Cutting an eight-site piece of the square lattice into fragments: lower bounds in the Hubbard model

The sites, with one orbital each, lie on a square grid:

     1   2
 3   4   5   6
     7   8

The nine nearest-neighbour bonds are 1–2, 3–4–5–6, 7–8, 1–4, 2–5, 4–7 and 5–8. The Hamiltonian is H = −t Σ hᵢⱼ + U Σ nᵢ↑nᵢ↓, where hᵢⱼ = Σσ (c†ᵢσ cⱼσ + h.c.) hops along a bond. Here t = 1 and U = 8, so energies are in units of t.

We bound E₀, the lowest energy of this finite lattice model with seven electrons, using interacting pieces of at most six sites.

Bounds are rounded outwards (lower ones down, upper ones up). Gaps and percentages come from the printed numbers.

From above, the best determinant found gives −3.242 and a Lanczos vector of spin 1/2 over 3920 determinants gives E₀ ≤ −4.201, with a hopping energy of −5.97. For a lower bound, put xᵢ = nᵢ − 1 and qᵢ = xᵢ²/2. Since Σxᵢ = −1, the on-site terms equal 8Σqᵢ − 4, and any multiple μ(Σxᵢ + 1) can be subtracted. If H is cut into pieces, E₀ is at least the sum of their lowest eigenvalues, each taken over all electron numbers N and spins S (Anderson's bound).

Start with the stars (a site and its neighbours). A piece that lies inside a larger one is dropped. Each term is shared equally among those of the six pieces that contain it. Here μ = −2.4, which leaves a constant of −1.6. Like pieces share a row.

piece | how many | N, S | energy ≥
−0.5(h₁₂ + h₁₄) + (8/3)(q₁ + q₂) + 2q₄ + 0.8(x₁ + x₂) + 0.6x₄ | 4 | 3, 1/2 | −0.530
−0.5(h₁₄ + h₄₅ + h₄₇) − h₃₄ + (8/3)(q₁ + q₇) + 8q₃ + 2(q₄ + q₅) + 0.8(x₁ + x₇) + 2.4x₃ + 0.6(x₄ + x₅) | 2 | 5, 3/2 | −1.181

So E₀ ≥ −1.6 − 4×0.530 − 2×1.181 = −6.082. The pieces' ground states disagree: ⟨h₁₄⟩ is 0.61 in {1, 3, 4, 5, 7} but 1.03 in {1, 2, 4} (the symmetry-averaged trial state has 0.62), and ⟨q₄⟩ is 0.036 in {2, 4, 5, 6, 8} but 0.120 in {1, 3, 4, 5, 7} (the trial state has 0.127). Moving a little of a term to the piece where it contributes the higher energy raises the sum.

The next table tunes the shares, then adds a free-electron piece that spans the whole graph (its minimum is −Σ|one-electron levels|), and then lets overlapping pieces trade terms Sᵢ·Sⱼ, xᵢxⱼ and longer hops that cancel in the sum. Each entry has its own tuned μ. A linking piece is a bond that those rings miss, with its neighbours if that makes at most six.

pieces | how many | sites in each | equal | tuned | free piece | trades | gap/hopping energy | seconds
bonds | 9 | 2 | −9.150 | −9.017 | −7.393 | −7.393 | 53% | 0.3
stars | 6 | 3–5 | −5.952 | −5.369 | −5.369 | −5.277 | 18% | 0.8
connected triples | 16 | 3 | −7.061 | −6.516 | −6.412 | −6.099 | 32% | 0.6
squares with linking pieces | 4 | 4–5 | −5.530 | −4.880 | −4.880 | −4.768 | 9.5% | 0.9
connected sets of four | 25 | 4 | −6.407 | −5.049 | −5.049 | −4.945 | 12% | 2.7
fused squares (joined in pairs where they share a bond) with linking pieces | 3 | 5–6 | −5.436 | −4.711 | −4.711 | −4.646 | 7.5% | 3.7

For the fused squares with linking pieces, the three steps remove 59%, 0% and 5% of the equal shares' gap.

Here is a whole certificate on the fused squares with linking pieces, with the shares from the column “trades” rounded. Here μ = −2.69, which leaves a constant of −1.31. One piece is left with no terms. Copies are images under the symmetries of H. A piece's slack is its mean in the symmetry-averaged trial state less its bound.

piece | copies | N, S | energy ≥ | slack
−(h₁₂ + h₇₈) − 0.71(h₁₄ + h₂₅ + h₄₇ + h₅₈) − 0.02(h₁₇ + h₂₈) − 0.7h₄₅ + 7.18(q₁ + q₂ + q₇ + q₈) + 3.49(q₄ + q₅) + 2.36(x₁ + x₂ + x₇ + x₈) + 0.78(x₄ + x₅) − 0.15(x₁x₄ + x₂x₅ + x₄x₇ + x₅x₈) + 0.01(x₁x₅ + x₂x₄ + x₄x₈ + x₅x₇) + 0.13(x₁x₇ + x₂x₈) − 0.7x₄x₅ − 0.18(S₁·S₄ + S₂·S₅ + S₄·S₇ + S₅·S₈) + 0.01(S₁·S₅ + S₂·S₄ + S₄·S₈ + S₅·S₇) − 0.04(S₁·S₇ + S₂·S₈) − 0.28S₄·S₅ | 1 | 4, 0 | −1.632 | 0.178
−0.29(h₁₄ + h₄₇) + 0.02h₁₇ − h₃₄ − 0.15h₄₅ + 0.82(q₁ + q₇) + 8q₃ + 4.35q₄ + 0.16q₅ + 0.33(x₁ + x₇) + 2.69x₃ + 1.8x₄ + 0.11x₅ + 0.15(x₁x₄ + x₄x₇) − 0.01(x₁x₅ + x₅x₇) − 0.13x₁x₇ + 0.35x₄x₅ + 0.18(S₁·S₄ + S₄·S₇) − 0.01(S₁·S₅ + S₅·S₇) + 0.04S₁·S₇ + 0.14S₄·S₅ | 2 | 4, 1 | −0.864 | 0.145

So E₀ ≥ −1.31 − 1.632 − 2×0.864 = −4.670. The slacks of all copies add up to 0.468, which is this certificate's gap up to rounding, and 62% of that lies in the piece on {1, 3, 4, 5, 7} and its image. The best entry in the table of all the cuts gives −4.646 ≤ E₀ ≤ −4.201.